The one-dimensional soft-Coulomb model of He₂

Four electrons on a continuous line repel by w(r) = 1/√(r² + 0.5625), in atomic units. Fixed nuclei of charges 2 and 2 at x = −0.75 and 0.75 attract each with v(x) = −2/√((x + 0.75)² + 0.5625) − 2/√((x − 0.75)² + 0.5625). E is the lowest singlet, and E′ the lowest triplet. Nuclear repulsion is not included.

Bounds, including those on v and orbital energies, are rounded outwards (lower ones down, upper ones up). Gaps come from the printed numbers.

Cutting the line at ±22 with Neumann conditions can only lower E, and v ≥ −0.182 outside. With one, two, three or four electrons out there, their repulsion dropped and the rest bounded as below, the energy is at least −7.221 − 0.182 = −7.403, −6.013 − 2 × 0.182 = −6.377, −3.461 − 3 × 0.182 = −4.007 or −4 × 0.182 = −0.728. So a lower bound for |x| < 22 holds on the whole line, up to −7.403.

At the nuclei, v(0.75) = −2/√2.8125 − 8/3 = −3.859. Inside the cuts, orbitals 1 to 6 have energies of at least −3.461, −2.528, −1.608, −1.111, −0.792, −0.596. Dropping w gives E ≥ −2 × 3.461 − 2 × 2.528 = −11.978.

A preliminary trial state gives E ≤ −7.75. Bazley's inequality w ≥ P[P(w + c)⁻¹P]⁻¹P − c holds for any projection P and shift c > 0. If P keeps the orbital products with energy under the cutoff −7.75 + 6c, all others stay at or above −7.75, and a finite matrix gives the bound. Projected singly, the pairs in the orbitals (1,1,2,2), even or odd under exchange, would trade means for harmonic means:
pair | number | ⟨w⟩ | 1/⟨1/(w + 0.1)⟩ − 0.1
(1,1) even | 1 | 0.949 | 0.856
(1,2) odd | 3 | 0.786 − 0.174 ≈ 0.612 | 0.555
(1,2) even | 1 | 0.786 + 0.174 ≈ 0.960 | 0.864
(2,2) even | 1 | 0.757 | 0.605
First order is about −11.978 + 0.949 + 3 × 0.612 + 0.960 + 0.757 ≈ −7.476. The cutoff −7.15 keeps 270 singlets and gives −7.795. The best trial state's main configurations in the first eight orbitals have these uncertified weights.
orbitals | energy | in that matrix's lowest state | in the best trial state
(1,1,2,2) | −2 × 3.461 − 2 × 2.528 = −11.978 | 0.7835 | 0.7719
(1,1,2,4) | −2 × 3.461 − 2.528 − 1.111 = −10.561 | 0.1554 | 0.1630
(1,2,2,3) | −3.461 − 2 × 2.528 − 1.608 = −10.125 | 0.0446 | 0.0459
(1,1,3,3) | −2 × 3.461 − 2 × 1.608 = −10.138 | 0.0119 | 0.0128
(1,1,4,4) | −2 × 3.461 − 2 × 1.111 = −9.144 | 0.0017 | 0.0021
(1,2,3,4) | −3.461 − 2.528 − 1.608 − 1.111 = −8.708 | 0.0014 | 0.0017
(1,2,3,6) | −3.461 − 2.528 − 1.608 − 0.596 = −8.193 | 0.0002 | 0.0002
all others | – | 0.0013 | 0.0024

Rayleigh–Ritz with walls at ±22 gives upper bounds, and gaps are relative to w's effect, 4.22.
c | cutoff | Neumann states | lower | upper | gap | time
0.1 | −7.15 | 270 | −7.795 | −7.757 | 0.90% | 0.40 s
0.3 | −5.95 | 877 | −7.778 | −7.760 | 0.43% | 0.96 s
So −7.778 ≤ E ≤ −7.760. Removing electrons in turn (the least spin is lowest, by Lieb–Mattis) leaves He₂⁺ in [−7.2209, −7.2141], costing 0.5391 to 0.5639, then He₂²⁺ in [−6.01262, −6.01239], costing 1.20148 to 1.20851, then He₂³⁺ in [−3.46028, −3.46027], costing 2.55211 to 2.55235.

The same method encloses the other state.
state | bound without w (inside the cuts) | main orbitals and weight | lower | upper | minus E
lowest triplet | −11.058 | (1,1,2,3), 49% | −7.437 | −7.421 | [0.323, 0.357]

Moving the two nuclei gives:
distance | nuclear repulsion | that plus E | E′ − E
0.5 | 4w(0.5) = 4.4376 | [−4.054, −4.023] | [0.153, 0.214]
1 | 4w(1) = 3.2000 | [−4.955, −4.927] | [0.214, 0.276]
1.5 | 4w(1.5) = 2.3851 | [−5.393, −5.374] | [0.323, 0.357]
2 | 4w(2) = 1.8727 | [−5.589, −5.566] | [0.407, 0.457]
3 | 4w(3) = 1.2935 | [−5.713, −5.691] | [0.535, 0.586]
The total falls at each step outwards.